Which operators carry a lower bound: one N–H σ bond and one unpaired electron of the radical [NH]CC=O with its N–H5 bond stretched to 1.90 Å

The radical C₂H₄NO (SMILES [NH]CC=O, with its heavy atoms numbered from the left), with its N–H5 bond stretched from 1.02 to 1.90 Å. We keep 3 electrons in 3 localized ROHF/6-31G orbitals of the doublet, and freeze the other 28. Filled in the mean field: 1 = σ(N–H5). Half filled: 2 = p(N). Empty: 3 = σ*(N–H5).

Let a_p and b_p remove an up and a down electron from orbital p, and E_pq = a_p†a_q + b_p†b_q. Then H = Σ h_pq E_pq + ½ Σ (pq|rs) (E_pq E_rs − δ_qr E_ps) is defined by these rounded integrals, with h_pq = h_qp and (pq|rs) = (qp|rs) = (rs|pq). Any others are set to zero. That can drop small repulsion integrals. With that and the rounding, this H is only a model of the active space. Energies are in millihartree.
h11 = −1308, h22 = −1330, h33 = −1137, h12 = 2, h13 = −174, h23 = −4
(11|11) = 468, (11|22) = 415, (11|33) = 483, (22|22) = 660, (22|33) = 461, (33|33) = 529
(12|12) = 17, (13|13) = 184, (23|23) = 20
(11|13) = 9, (22|12) = −4, (22|13) = 174, (22|23) = 6, (33|12) = 2, (33|13) = 27, (33|23) = 2
(12|13) = −4, (12|23) = 18, (13|23) = 5

E₀ is the lowest energy of this finite-basis H for 3 electrons with total spin 1/2. ⟨H⟩ is linear in the moments γ_pq = ⟨E_pq⟩ and Γ(pq|rs) = ⟨E_pq E_rs⟩ − δ_qr γ_ps, the spin-free one- and two-electron reduced density matrices (RDMs). As H is real, we can take the state to be real, with γ_pq = γ_qp and Γ(pq|rs) = Γ(rs|pq) = Γ(qp|sr). Minimizing ⟨H⟩ over all values of the moments that meet a chosen set of necessary conditions is a semidefinite program, and gives a lower bound (the variational 2-RDM method, or bootstrap).

Our operators are the excitations E_pq, the triplet excitations M_pq = √6 b_p†a_q, the singlet pairs S_pq = b_q a_p + b_p a_q, the triplet pairs T_pq = √6 a_q a_p, the hole pairs S† and T†, and c_p = √2 a_p and c†. The square roots only clear fractions. Averaging a state over all directions of its spin leaves γ and Γ unchanged, so we always do so, for trial states too. Then γ and Γ determine the averages of our operators' products. Normal ordering gives
⟨M_pq†M_rs⟩ = 3δ_pr γ_qs − Γ(qp|rs) − 2Γ(qs|rp)
⟨S_pq†S_rs⟩ = Γ(pr|qs) + Γ(ps|qr)
For holes, add 2δ_pq w_rs + 2δ_rs w_pq − δ_ps w_rq − δ_rq w_ps to each Γ(pq|rs), where w = δ − γ.

The N-representability conditions that we impose are:
- Sum rules, two for the number of electrons and one for the total spin: R = Σ γ_pp − 3, R_pq = Σ_r Γ(pq|rr) − 2γ_pq and V = Σ Γ(pq|qp) are zero.
- Box bounds: 0 ≤ γ_pp ≤ 2, 0 ≤ Γ(pp|qq) ≤ 4, and any other γ is within ±1 and Γ within ±2.
- ⟨A†A⟩ ≥ 0 for each single operator A above.
- The square O†O has ⟨O†O⟩ ≥ 0 for every real combination O of the operators in a chosen basis, so that their moment matrix ⟨A†B⟩ is positive semidefinite. It has a block for each type of operator, and the constant 1 counts as type E. Complete blocks give the P (S, T), Q (S†, T†) and G (E, M) conditions.

This H is small enough to diagonalize, so we do that first. To make a trial state, we take the main kets of the exact lowest state, and optimize and round their amplitudes. This trial state, which we don't normalize, gives an upper bound. In its kets, pq creates the singlet pair a_p†b_q† + a_q†b_p†, pp creates a_p†b_p†, and a lone p creates a_p†.
ψ = 50|11 2⟩ − 17|33 2⟩ − 8|12 3⟩ − 3|13 2⟩
Its energy is U ≈ −2731.507, and its correlation energy, counted from its first ket, is 67. The orbitals hold 1.77, 1.00 and 0.23 electrons. By the gap we mean U minus the lower bound, and by a gain or loss a rise or fall of the lower bound. We also use E₀ to judge our progress and decide when to stop.

We start with all 43 operators in the basis. The bound is then −2734.499, and the gap is 2.992. Adding the T1 and T2 conditions as well, ⟨O†O + OO†⟩ ≥ 0 for every cubic O, would leave 0.227. The question is which of our operators the bound needs, if we let the gap grow to a limit of about 10.9. Choices are made before rounding, and ties or very near ties are broken arbitrarily. Gains, losses and computed bounds follow from the rounded gaps, so a very small gain or loss shows as zero. Moments, matrix entries, weights and other diagnostics are each rounded from unrounded values, so they can disagree in the last digits, or show as zero when small. Numbers are computed in floating point unless they are called proved. Proved bounds are rounded outwards, and the windows between them come from the printed numbers, as do percentages. By the minimizer we mean the optimal moments, taken near their analytic centre if they aren't unique.

Leaving aside the smallest blocks:
block | operators | gap without it | gap with no other block
E | 10 | 3.14 | 28.37
M | 9 | 6.17 | 230.7
S | 6 | 3.76 | 341
S† | 6 | 3.71 | 306
T | 3 | 2.992 | 1543
T† | 3 | 2.992 | 1348

The dual solution is a certificate: it writes ⟨H⟩ as the bound plus nonnegative terms, such as weighted squares. A term's slack is its value in ψ, so the slacks add up to the gap and show where the bound, or ψ, falls short. In a tight certificate, an operator's square can therefore have a large weight only if the operator nearly annihilates ψ. A certificate's split into squares isn't unique, so squares that we quote in different places can come from different splits.

These are some of the certificate's main squares:
weight | operator | slack
127 | S13† − 0.29 S11† + 0.14 S22† − 0.09 S33† + … | 0.13
76 | E11 + 0.98 E33 − 0.68 E13 − 1.98 + … | 0.09
69 | S13 − 0.39 S33 − 0.15 S11 − 0.12 S22 + … | 0.02
61 | M13 − 0.33 M31 − 0.18 M22 − 0.08 M11 + … | 2.10
11 | S22† + 0.7 S11† + 0.25 S33† + 0.03 S12† + … | 0.01
5.5 | S23 + 0.41 S12 + 0.33 S33 + 0.29 S22 + … | 0.43
The sum E11 + E33 counts the electrons in σ(N–H5) and σ*(N–H5) together, and that number fluctuates much less than its parts: its variance is 0 in ψ, against 0.38 for E11 alone.
To see why S33 and S11 go together, note that S33|33 2⟩ = S11|11 2⟩. These kets have amplitudes −17 and 50 in ψ, so they cancel in S33 + 0.34 S11. Its square averages to 0 in ψ, against 0.40 for S33 alone.
Note that M13|33 2⟩ = −M31|11 2⟩. These kets have amplitudes −17 and 50 in ψ, so they cancel in M13 − 0.34 M31. Its square averages to 0.074 in ψ, against 0.67 for M13 alone.

We first remove the whole of blocks T, T†, c and c†, which leaves a gap of 2.992. We then try removing each operator in turn, and drop E22, E23, E32, M12 and M21, which add little. That leaves a gap of 2.994. From here we remove one operator at a time. Removing an operator is like adding an infinite ε to its diagonal entry in the moment matrix. As ε grows, the bound falls at the rate Z, the operator's diagonal entry in the certificate's Gram matrix. But Z shrinks as other operators take over, at first over the range r = −Z/(dZ/dε). So Zr is a rough guide to the loss. It is usually too low, and far too low if the others can't take over fully. One extra solve gives Z and r for every operator, from the interior-point solver's Hessian on the central path at a barrier weight of gap/200. The first time, we try every removal by solving again. After that we try the four with the least Zr, five at random, and those that lost least when last tried. We take the one that loses least, and the tables show it with a random sample of the others that we tried.

With 26 operators left, the gap is 2.994. We try 26 removals, and show 9.
operator | Z | r | Zr | loss
E12 | 0.19 | 0.14 | 0.027 | 0.03
M11 | 0.41 | 0.067 | 0.027 | 0.07
M13 | 55 | 0.34 | 19 | 3.17
M23 | 0.086 | 0.35 | 0.030 | 0.05
S11 | 2.1 | 0.078 | 0.16 | 0.43
S33 | 14 | 0.012 | 0.17 | 1.52
S12† | 5.3 | 0.032 | 0.17 | 0.10
S22† | 8.0 | 0.0042 | 0.034 | 1.02
S33† | 2.1 | 0.11 | 0.23 | 0.54
We remove E12, which moves an electron from p(N) to σ(N–H5).

With 25 operators left, the gap is 3.02. We try 9 removals, and show 5.
operator | Z | r | Zr | loss
E21 | 0.057 | 0.61 | 0.035 | 0.04
M31 | 6.0 | 3.2 | 19 | 3.14
M33 | 0.32 | 0.066 | 0.021 | 0.03
S11† | 22 | 0.023 | 0.51 | 1.15
S23† | 1.1 | 0.15 | 0.17 | 0.12
We remove M33, which flips the spin in σ*(N–H5).

With 24 operators left, the gap is 3.05. We try 9 removals, and show 5.
operator | Z | r | Zr | loss
E21 | 0.055 | 0.60 | 0.033 | 0.03
M22 | 1.6 | 1.1 | 1.8 | 3.11
M23 | 0.082 | 0.35 | 0.029 | 0.04
S23 | 7.1 | 0.064 | 0.45 | 0.96
S33 | 16 | 0.019 | 0.30 | 2.03
We remove E21, which moves an electron from σ(N–H5) to p(N). That makes S11 matter more: its loss rises from 0.61 to 0.96.

With 23 operators left, the gap is 3.08. We try 8 removals, and show 6.
operator | Z | r | Zr | loss
E33 | 36 | 0.0037 | 0.13 | 0.07
M11 | 0.43 | 0.069 | 0.030 | 0.07
M22 | 1.5 | 1.1 | 1.7 | 3.08
M23 | 0.093 | 0.35 | 0.033 | 0.04
S22 | 7.9 | 0.0062 | 0.049 | 1.69
S23† | 1.4 | 0.27 | 0.38 | 1.13
We remove M23, which moves an electron from σ*(N–H5) to p(N) and flips its spin.

With 22 operators left, the gap is 3.12. We try 9 removals, and show 8.
operator | Z | r | Zr | loss
1 | 135 | 0.00091 | 0.12 | 0.06
E11 | 34 | 0.0036 | 0.12 | 0.06
E13 | 14 | 0.0033 | 0.046 | 0.06
E31 | 1.9 | 0.025 | 0.048 | 0.06
M11 | 0.47 | 0.067 | 0.031 | 0.07
S22 | 7.9 | 0.0062 | 0.049 | 1.95
S22† | 13 | 0.0070 | 0.091 | 1.11
S33† | 2.9 | 0.52 | 1.5 | 2.03
We remove the constant. That makes S11 matter more: its loss rises from 1.02 to 18.24.

Next we remove these, with the gap after each: E11 → 3.18; E13 → 3.18; E31 → 3.18; E33 → 3.18; M11 → 3.20.

With 16 operators left, the gap is 3.20. We try 11 removals, and show 8.
operator | Z | r | Zr | loss
M22 | 1.4 | 1.5 | 2.1 | 2.99
M32 | 0.023 | 5.6 | 0.13 | 0.29
S11 | 3.8 | 2.8 | 11 | 47.7
S12 | 1.6 | 0.44 | 0.70 | 1.31
S22 | 15 | 0.012 | 0.18 | 1.93
S23 | 10 | 0.19 | 1.9 | 2.08
S12† | 6.7 | 0.12 | 0.80 | 1.73
S13† | 119 | 0.024 | 2.9 | 286.1
We remove M32, which moves an electron from p(N) to σ*(N–H5) and flips its spin.
The new minimizer has Γ(13|23) = −0.11 (0.00 in ψ; coefficient 10 in ⟨H⟩, counting every term with this moment) and Γ(13|13) = −0.613 (−0.589 in ψ; coefficient 184 in ⟨H⟩). For A = M13, B = M31, C = M22 and D = M32,
⟨A†A⟩ = 3γ33 − 2Γ(11|33) − Γ(13|31) = 0.722
⟨A†B⟩ = −3Γ(13|13) = 1.838, ⟨B†B⟩ = 3γ11 − 2Γ(11|33) − Γ(13|31) = 5.22
⟨A†C⟩ = −2Γ(12|23) − Γ(13|22) = 0.721, ⟨B†C⟩ = −2Γ(12|23) − Γ(13|22) = 0.72, ⟨C†C⟩ = 3γ22 − 3Γ(22|22) = 2.99
⟨A†D⟩ = −3Γ(13|23) = 0.335, ⟨B†D⟩ = 3γ12 − 2Γ(12|33) − Γ(13|32) = 0.16, ⟨C†D⟩ = −3Γ(22|23) = 0.04, ⟨D†D⟩ = 3γ22 − 2Γ(22|33) − Γ(23|32) = 2.62
So O = A − 0.3B − 0.16C − 0.1D has ⟨O†O⟩ = −0.026, against 0.059 in ψ.

With 15 operators left, the gap is 3.49. We try 8 removals, and show 5.
operator | Z | r | Zr | loss
S12 | 1.7 | 0.40 | 0.68 | 2.64
S13 | 106 | 0.011 | 1.2 | 262.6
S22 | 17 | 0.018 | 0.31 | 2.64
S12† | 8.3 | 0.12 | 1.0 | 1.44
S22† | 18 | 0.019 | 0.34 | 1.12
We remove S22†, which puts a singlet pair into p(N). That makes S11 matter more: its loss rises from 47.8 to 86.1.
The new minimizer has Γ(12|12) = −0.17 (0.00 in ψ; coefficient 17 in ⟨H⟩), γ11 = 1.76, γ22 = 1.010, Γ(11|11) = 1.75 and Γ(22|22) = 0.02. For O = S22† + 0.5 S11†,
⟨O†O⟩ = [4 − 4γ22 + 2Γ(22|22)] + 0.25[4 − 4γ11 + 2Γ(11|11)] + 2Γ(12|12) = 0.00 + 0.12 − 0.34 = −0.22, against 0.10 in ψ.

With 14 operators left, the gap is 4.61. We try 9 removals, and show 8.
operator | Z | r | Zr | loss
M13 | 44 | 0.35 | 15 | 2.32
M22 | 1.0 | 1.5 | 1.5 | 2.32
M31 | 4.9 | 2.8 | 14 | 2.32
S12 | 2.1 | 0.57 | 1.2 | 6.70
S22 | 27 | 0.50 | 14 | 156.9
S23 | 14 | 0.24 | 3.4 | 13.09
S11† | 36 | 0.57 | 21 | 220.3
S23† | 1.7 | 0.45 | 0.77 | 1.80
We remove S23†, which puts a singlet pair into p(N) and σ*(N–H5). That makes M13 matter more: its loss rises from 2.32 to 4.56.
The new minimizer has Γ(11|12) = 0.25 (0.00 in ψ; coefficient 0 in ⟨H⟩) and Γ(12|21) = −0.96 (−0.84 in ψ; coefficient 17 in ⟨H⟩). For A = S12†, B = S23† and C = S11†,
⟨A†A⟩ = 2 − γ11 − γ22 + Γ(11|22) + Γ(12|21) = 0.03
⟨A†B⟩ = −γ13 + Γ(12|23) + Γ(13|22) = −0.37, ⟨B†B⟩ = 2 − γ22 − γ33 + Γ(22|33) + Γ(23|32) = 0.95
⟨A†C⟩ = −2γ12 + 2Γ(11|12) = 0.12, ⟨B†C⟩ = 2Γ(12|13) = 0.18, ⟨C†C⟩ = 4 − 4γ11 + 2Γ(11|11) = 0.47
So O = A + 0.4B − 0.3C has ⟨O†O⟩ = −0.19, against 0.11 in ψ.

With 13 operators left, the gap is 6.41. We try 8 removals, and show 5.
operator | Z | r | Zr | loss
M22 | 1.4 | 2.8 | 3.9 | 4.42
S23 | 12 | 0.29 | 3.5 | 58.3
S12† | 4.1 | 0.066 | 0.27 | 16.74
S13† | 99 | 0.17 | 17 | 297
S33† | 3.4 | 2.8 | 10 | 46.0
We remove M22, which flips the spin in p(N).
The new minimizer has Γ(12|23) = −0.43 (−0.29 in ψ; coefficient 36 in ⟨H⟩), Γ(13|13) = −0.630 (−0.59 in ψ; coefficient 184 in ⟨H⟩), Γ(13|31) = 0.002 (−0.033 in ψ; coefficient 184 in ⟨H⟩), γ11 = 1.77, γ22 = 1.00, γ33 = 0.226, Γ(11|33) = 0.002, Γ(13|22) = 0.03 and Γ(22|22) = 0.01. For O = M13 − 0.3 M31 − 0.2 M22,
⟨O†O⟩ = [3γ33 − 2Γ(11|33) − Γ(13|31)] + 0.09[3γ11 − 2Γ(11|33) − Γ(13|31)] + 0.04[3γ22 − 3Γ(22|22)] + 1.8Γ(13|13) + 0.28[2Γ(12|23) + Γ(13|22)] = 0.672 + 0.477 + 0.119 − 1.134 − 0.232 = −0.098, against 0.045 in ψ.

Every removal that we try now would take the gap past our limit, so we stop. A check of all the removals shows that the cheapest, of M13, would raise it to 10.97. We end with these 12 operators, for which the bound is −2742.34 and the gap is 10.83:
Complete blocks: S
Block M: M13, M31
Block S†: all but S22† and S23†

Losses don't add. Two operators that can stand in for each other lose more together than the sum, and two that need each other lose less. We try a random 40 of the 56 pairs that share an orbital or a block. These are the three that lose most relative to the sum, the two that lose least, and three more at random:
A | B | without A | without B | without both
M13 | M31 | 0.14 | 0.14 | 0.14
S11 | S12 | 121.6 | 67.4 | 180.0
S11 | S22 | 121.6 | 157.3 | 239.6
S11 | S11† | 121.6 | 233.2 | 690
S11 | S13† | 121.6 | 299 | 660
S23 | S33† | 114.8 | 41.6 | 206.7
S33 | S33† | 247.4 | 41.6 | 630
S11† | S13† | 233.2 | 299 | 316

For comparison, a greedy search upwards from an empty basis picks these, with the gap after each: E13 and E22 → 1130; the constant → 716; E31 → 430; E11 → 358; E23 → 298.0; E12 → 169.8; E32 → 65.0; E21 → 28.37; M13 and M31 → 8.23; M22 → 7.70.

For a proof in whole numbers, we take the conditions that we chose, and leave out operators or split blocks wherever that loses little. We then search for whole numbers near their sum-of-squares certificate for 4⟨H⟩, by lattice reduction and simulated annealing, having found nothing good enough for 2⟨H⟩. Each Gram matrix Z below is given by its lower triangle. It is positive semidefinite, since in Gaussian elimination every pivot is positive, and so Σ Z_AB ⟨A†B⟩ ≥ 0.

S13: 436
S33: −192 242
S23: 20 −4 160
S22: 36 20 4 114
S11: −84 95 −8 17 39
S12: 0 3 72 −2 −2 33
Pivots: 436, 157, 159, 103, 0.10, 0.23

S13†: 380
S11†: −210 259
S12†: −16 8 115
S33†: −66 89 7 31
Pivots: 380, 143, 114, 0.06

Sum rules: −2941 R + 380 R11 − 24 R12 + 1248 R13 + 1132 R22 + 32 R23 + 552 R33 − 40 V
Subtract the averages of all these from 4⟨H⟩. For example, these coefficients of 4⟨H⟩ split as follows:
γ13: −1392 = 1104 (S†) − 2496 (sum rules)
Γ(12|21): 68 = 33 (S) + 115 (S†) − 80 (sum rules)
Γ(12|23): 144 = 144 (S)
Γ(13|13): 736 = 380 (S) + 356 (S†)
Γ(13|22): 1392 = 144 (S) + 1248 (sum rules)
The remainder is −10973 + γ33 + 184Γ(11|33), which by the box bounds is at least −10973.
So E₀ ≥ −10973/4. The computed bound was −2742.34, so this shorter proof gives up 0.91.

With the trial state, we have proved −2743.25 ≤ E₀ ≤ −2731.50, a window of 11.75, or 18% of ψ's correlation energy. Our earlier diagonalization gave E₀ ≈ −2731.73, so the lower bound is off by 11.52 and the upper by 0.23.